Bottom of the lowest band, from local energies, in a rectangular lattice with plane group p2gg

A particle in the infinite continuum has H = −∇² + V, where

V = 0.4 C₁ + 0.4 C₂
C₁ = cos x cos y
C₂ = sin x sin 2y

The coordinates are the phases bᵢ·r of the cell's reciprocal basis, so ∇² = ∂x² + 0.75∂y², with energies in units of ħ²b₁²/2m. Reciprocal vectors G = (h, j) have integer entries, and |G|² = h² + 0.75j². Bound the least energy E₀, which is measured from V's mean.

Bounds are rounded outwards (lower ones down, upper ones up). Percentages come from the printed numbers.

Term by term V ≥ −(0.4×1 + 0.4×1) = −0.8, and subdividing the cell proves V ≥ v = −0.501. To improve on E₀ ≥ −0.501, write H = (∇ + ∇S)†·(∇ + ∇S) + ε, with S real and periodic. Here ε = V + ∇²S − |∇S|² is the local energy of exp(−S). The first term is nonnegative and annihilates exp(−S), so min ε ≤ E₀ ≤ max ε (Barta).

Build S from C₁ and C₂. Each symmetrized wave C below has −∇²C = tC, so its coefficient in ∇Cᵢ·∇Cⱼ is that in CᵢCⱼ times (tᵢ + tⱼ − t)/2.

wave | t | size at most
C₁ | 1.75 | 1
C₂ | 4 | 1
C₃ = cos 2y | 3 | 1
C₄ = cos 2x | 4 | 1
C₅ = sin 2x sin y | 4.75 | 1
C₆ = cos 2x cos 2y | 7 | 1
C₇ = sin 2x sin 3y | 10.75 | 1
C₈ = cos 4y | 12 | 1
C₉ = cos 2x cos 4y | 16 | 1

C₁² = 1/4 + (1/4) C₃ + (1/4) C₄ + (1/4) C₆, so |∇C₁|² = 7/16 + (1/16) C₃ − (1/16) C₄ − (7/16) C₆
C₁C₂ = (1/4) C₅ + (1/4) C₇, so ∇C₁·∇C₂ = (1/8) C₅ − (5/8) C₇
C₂² = 1/4 − (1/4) C₄ − (1/4) C₈ + (1/4) C₉, so |∇C₂|² = 1 − (1/2) C₄ + (1/2) C₈ − C₉

For S = s₁C₁ + s₂C₂, ε has mean −0.4375 s₁² − s₂², and its terms include C₁ times 0.4 − 1.75 s₁ and C₂ times 0.4 − 4 s₂.

The coefficients 8/35 and 0.1 would make ∇²S cancel V. Tuned for a term-by-term estimate, S = 0.23 C₁ + 0.1 C₂ gives
ε = −0.03314375 − 0.0025 C₁ − 0.00330625 C₃ + 0.00830625 C₄ − 0.00575 C₅ + 0.02314375 C₆ + 0.02875 C₇ − 0.005 C₈ + 0.01 C₉.
The waves add up to at most 0.08676 in size, so E₀ ≥ −0.1200.

Tuned for the true minimum, S = 0.21 C₁ + 0.095 C₂ gives
ε = −0.02831875 + 0.0325 C₁ + 0.02 C₂ − 0.00275625 C₃ + 0.00726875 C₄ − 0.0049875 C₅ + 0.01929375 C₆ + 0.0249375 C₇ − 0.0045125 C₈ + 0.009025 C₉.
At (π/2, 0), ε ≈ −0.0712, and subdivision proves −0.0751 ≤ ε ≤ 0.033 everywhere.

Since min ε is concave in S, it can be maximized numerically, and then proved by subdivision. The listed waves join S in order of their terms' sizes in the last ε above. The shortfall is measured from the upper end of −0.03256561 ≤ E₀ ≤ −0.03256560, which Ritz's method and a Schur complement give in 456 fully symmetric functions (the ground state is positive, so it has that symmetry).

waves in S | rounded coefficients of C₁, C₂ | E₀ ≥ | relative shortfall | time
C₁ and C₂ | 0.21, 0.094 | −0.0750 | 130% | 34 ms
+ C₆, C₇ | 0.22, 0.099 | −0.0537 | 65% | 48 ms
+ C₄, C₅, C₉ | 0.23, 0.098 | −0.0433 | 33% | 79 ms
+ C₃, C₈ | 0.23, 0.100 | −0.0351 | 7.8% | 56 ms
+ 9 more from the previous row's ε | 0.23, 0.100 | −0.03276 | 0.60% | 0.1 s
+ 18 more from the previous row's ε | 0.23, 0.100 | −0.0325741 | 0.026% | 0.6 s

The dual of the first row minimizes the energy over densities subject only to the uncertainty relation ⟨−∇²⟩ ≥ (49/64) ⟨C₁⟩²/⟨7/16 + (1/16) C₃ − (1/16) C₄ − (7/16) C₆⟩ and those for other mixtures of C₁ and C₂. These means are uncertified:

mean of | relaxed density | ground state
C₁ | −0.22 | −0.11
C₂ | −0.13 | −0.05
−∇² | 0.063 | 0.032

Second-order perturbation theory gives −0.4²×(1/4)/1.75 − 0.4²×(1/4)/4 ≈ −0.03286, which is provably too low, by about 0.90% of |E₀|.